A donor with mass ratio 0.25 in a magnetic field of 8, odd in z: a short moment bootstrap, with its complete proof

An electron moves at distance r from a charge 1 fixed at the origin, and at distance ρ from the z axis. Its mass is 0.25 along z and 1 across, so throughout, the z terms of ∇² and of products of gradients are divided by 0.25. A magnetic field of strength 8 is parallel to z. In the symmetric gauge, and with spin left out, it adds 8²/8 times the squared distance from the axis. E is the lowest level with angular momentum 0 about the z axis that is odd in z. In the crystal's effective atomic units
  H = −∇²/2 + V, with V = 8ρ² − 1/r.
A large variational calculation gives E ≈ 3.88278 (computed), and the continuum for this symmetry starts at 4. The task is to bound E from both sides without a basis set, by a proof that can be checked by hand.

The configurations are 0 ≤ ρ ≤ r. The lowest state is unique and has no nodes beyond those that its symmetry forces, so it is χ times a function of r and ρ, where χ = z. As ∇²χ = 0, ∇²(χf) = χΔf, where Δf = ∇²f + 2∇χ·∇f/χ. Then
  |∇r|² = 4 − 3ρ²/r², |∇ρ|² = 1, ∇r·∇ρ = ρ/r, Δr = 10/r + 3ρ²/r³, Δρ = 1/ρ.

Let ψ be the lowest state, ⟨X⟩ the mean of X with weight |ψ|², and g = ∇ ln(ψ/χ). For any function f, ⟨f(H − E)⟩ = 0, which after integrating by parts reads
  ⟨f|g|²/2 + f(V − E) − Δf/4⟩ = 0.
For any vector field Y, integrating by parts gives
  ⟨Y·g + div Y/2⟩ = 0,
where div includes the weight |χ|², so that div(h∇v) = ∇h·∇v + hΔv. Here Y and ∇f must stay bounded near the charges, have no jumps, and grow at most like a power, so that no boundary term is left. The bootstrap keeps a few of these identities, forgets that they come from a wave function, and allows any probability distribution of the configuration and of g that satisfies them. The bound is the lowest energy of any allowed distribution. An identity that this distribution already satisfies can't improve it alone. One that it violates may not either, if other distributions tie with it. To prove a bound, add the identities with multipliers, so that f and Y become sums, and κ multiplies the virial theorem, ⟨|g|²/2 − V′/2⟩ = 0, where V′ is the derivative of V with respect to a dilation, which multiplies each term by its degree in length. Completing the square in g gives
  ⟨f(V − E) − κV′/2 − Δf/4 + div Y/2 − |Y|²/(2(f + κ))⟩ ≤ 0, provided that f ≥ 0 and f + κ ≥ 0.
So if the function in these brackets is nowhere negative with E₀ in place of E, then (E − E₀)⟨f⟩ ≥ 0, and E ≥ E₀. “Proved” means that this was verified rigorously for all configurations by Bernstein subdivision. Proved bounds are rounded outwards. Limits are for ε → 0⁺, and a vanishing probability can still add to a mean that is large there. The distributions are rounded, so they meet even the kept identities only to within about 3% of their terms.

Each round scans a list of 11 simple identities for single additions, taking each f with its matching Y. It also looks for groups, by adding all the identities up to some degree and, if they gain, dropping the least useful in turn. It sets aside additions that gain too little, are numerically doubtful, or would bring more than 6 new identities or 9 in all. Of the rest it keeps the one with the largest estimate of ln(old gap/new gap)/(n + 1), even if another has a better bound. Here n is the number of identities added, and the gap is to the computed E. Any other additions shown are picked afterwards, and only if their bounds are worse and don't nearly tie.

Start with (1) and (2):
  (1) f = 1: ⟨|g|²⟩/2 + 8⟨ρ²⟩ − ⟨1/r⟩ − E = 0.
  (2) Y = ∇r: ⟨∇r·g⟩ + 5⟨1/r⟩ + 3⟨ρ²/r³⟩/2 = 0.
With f = 1 and Y = 0.2∇r, E ≥ −0.1 is proved.

Round 1. Some of the candidate identities:
  (3) f = ρ²: ⟨ρ²|g|²⟩/2 − 1 − ⟨ρ²/r⟩ + 8⟨ρ⁴⟩ − E⟨ρ²⟩ = 0.
  (4) Y = ρ²∇r: ⟨ρ²∇r·g⟩ + 6⟨ρ²/r⟩ + 3⟨ρ⁴/r³⟩/2 = 0.
  (5) The virial theorem, from ⟨[H, G]⟩ = 0 for the generator G of dilations: ⟨|g|²⟩/2 − ⟨1/r⟩/2 − 8⟨ρ²⟩ = 0.
  (6) f = r: ⟨r|g|²⟩/2 − 5⟨1/r⟩/2 − 3⟨ρ²/r³⟩/4 − 1 + 8⟨rρ²⟩ − E⟨r⟩ = 0.
  (7) Y = r∇r: ⟨r∇r·g⟩ + 7 = 0.
  (8) Y = ρ∇ρ: ⟨ρ∇ρ·g⟩ + 1 = 0.
Adding identities to those kept so far would give (computed):
  (3) and (4): no gain (meaning under about 1% of what is left to gain)
  (5): no gain
  (6) and (7): no gain
  (8): E ≥ 3.81
Keep (8). The optimum is near f = 1 and Y = 0.2∇r + 3.89ρ∇ρ.
The search goes on, and adds identities in two more rounds. A short proof is then sought for each round in turn, from the last back, and this is the latest round that gives one. The best bound proved along the way, by Bernstein subdivision, is E ≥ 3.8736, with f = 1 + 0.075r + 0.0132ρ² and Y = (0.238 + 0.0188r + 0.13ρ²)∇r + (3.945ρ + 0.3rρ)∇ρ.

For a short proof, settle for E₀ = 3.8. Try larger and larger scales for the multipliers, rounding them to whole numbers one at a time and optimizing the rest again. The shortest proof found has f = 45 and Y = 9∇r + 175ρ∇ρ. Then
  Δf = 0
  div Y = 90/r + 27ρ²/r³ + 350
  |Y|² = 324 − 243ρ²/r² + 3150ρ²/r + 30625ρ²
  U = f(V − E₀) − Δf/4 + div Y/2 = 13.5ρ²/r³ + 4 + 360ρ²
No term of f is negative, so it remains to show that 2fU ≥ |Y|². Multiply by D = r³, which is positive:
  2DU = 27ρ² + 8r³ + 720r³ρ²
  D|Y|² = 324r³ − 243rρ² + 3150r²ρ² + 30625r³ρ²
  N = D(2fU − |Y|²) = 1215ρ² + 36r³ + 243rρ² − 3150r²ρ² + 1775r³ρ²
N/(Df²) is lowest near r = 1.2, ρ = 0, so try simple squares, including some that are small there, along with factors that can't be negative in any configuration, and choose among them by linear programming:
  N = 37rρ²(7 − 6r)² + 67ρ²(6 − 5r)²/2 + 440rρ²(1 − r)² + 9ρ² + 36r³ + r²ρ²/2 + 3r³ρ²
In the final forms, every term is a product of squares and of factors that are nonnegative in the allowed ranges, so N ≥ 0 everywhere, and E ≥ 3.8.

For an upper bound, try ψ = χP exp(−S), with S = αr and P a polynomial. With the parameters optimized (computed), a constant polynomial gives 10.5643. Add up to three more terms, one at a time, for as long as each closes at least 5% of the gap to the computed E and leaves the working short.
For the first of them, eight candidates are tried. The best, and a few of those that do clearly worse, would give:
  rρ²: 9.6921
  r² − ρ²: 7.3735
  ρ⁴: 10.1037
Keep r² − ρ².
The other seven are tried for the next term, and are listed in the same way:
  r: 7.3200
  r²: 7.0397
  ρ⁴: 7.1537
  rρ²: 6.9051
Keep rρ².
The other six are tried for the next term, and are listed in the same way:
  r²: 6.8776
  ρ⁴: 6.4425
  r⁴: 6.9032
  r: 6.8758
  r³: 6.9024
Keep ρ⁴.

Take S = 5r/2 and P = 2 + 5(r² − ρ²) − 3rρ² + ρ⁴. By the variational principle E ≤ ⟨WP² + |∇P|²/2⟩/⟨P²⟩, where ⟨X⟩ is now the mean of X with weight |χ|² exp(−2S). Here
  W = V + ΔS/2 − |∇S|²/2 = 23/(2r) + 15ρ²/(4r³) − 25/2 + 75ρ²/(8r²) + 8ρ²
  P² = 4 + 20r² − 20ρ² − 12rρ² + 25r⁴ − 50r²ρ² + 29ρ⁴ − 30r³ρ² + 30rρ⁴ + 19r²ρ⁴ − 10ρ⁶ − 6rρ⁶ + ρ⁸
  |∇P|²/2 = 200r² − 200ρ² − 120rρ² + 120ρ⁴/r + 18r²ρ² − 27ρ⁶/(2r²) + 36ρ⁴ − 24rρ⁴ − 12ρ⁶/r + 8ρ⁶
Averaged over directions with weight |χ|², ρ² → 2r²/5, ρ⁴ → 8r⁴/35, ρ⁶ → 16r⁶/105, ρ⁸ → 128r⁸/1155 and ρ¹⁰ → 256r¹⁰/3003. The radial integral has the weight r⁴, with r from 0 to ∞. Every integrand is then a polynomial times an exponential, and ∫rⁿ exp(−kr) = n!/kⁿ⁺¹.
With the exact means, ⟨P²⟩ ≈ 30.1879 and ⟨WP² + |∇P|²/2⟩ ≈ 195.435, which proves E ≤ 6.4740.

Together, 3.8 ≤ E ≤ 6.4740, a window of 2.674. This upper bound is not below the start of the continuum, so it does not show that the state is bound.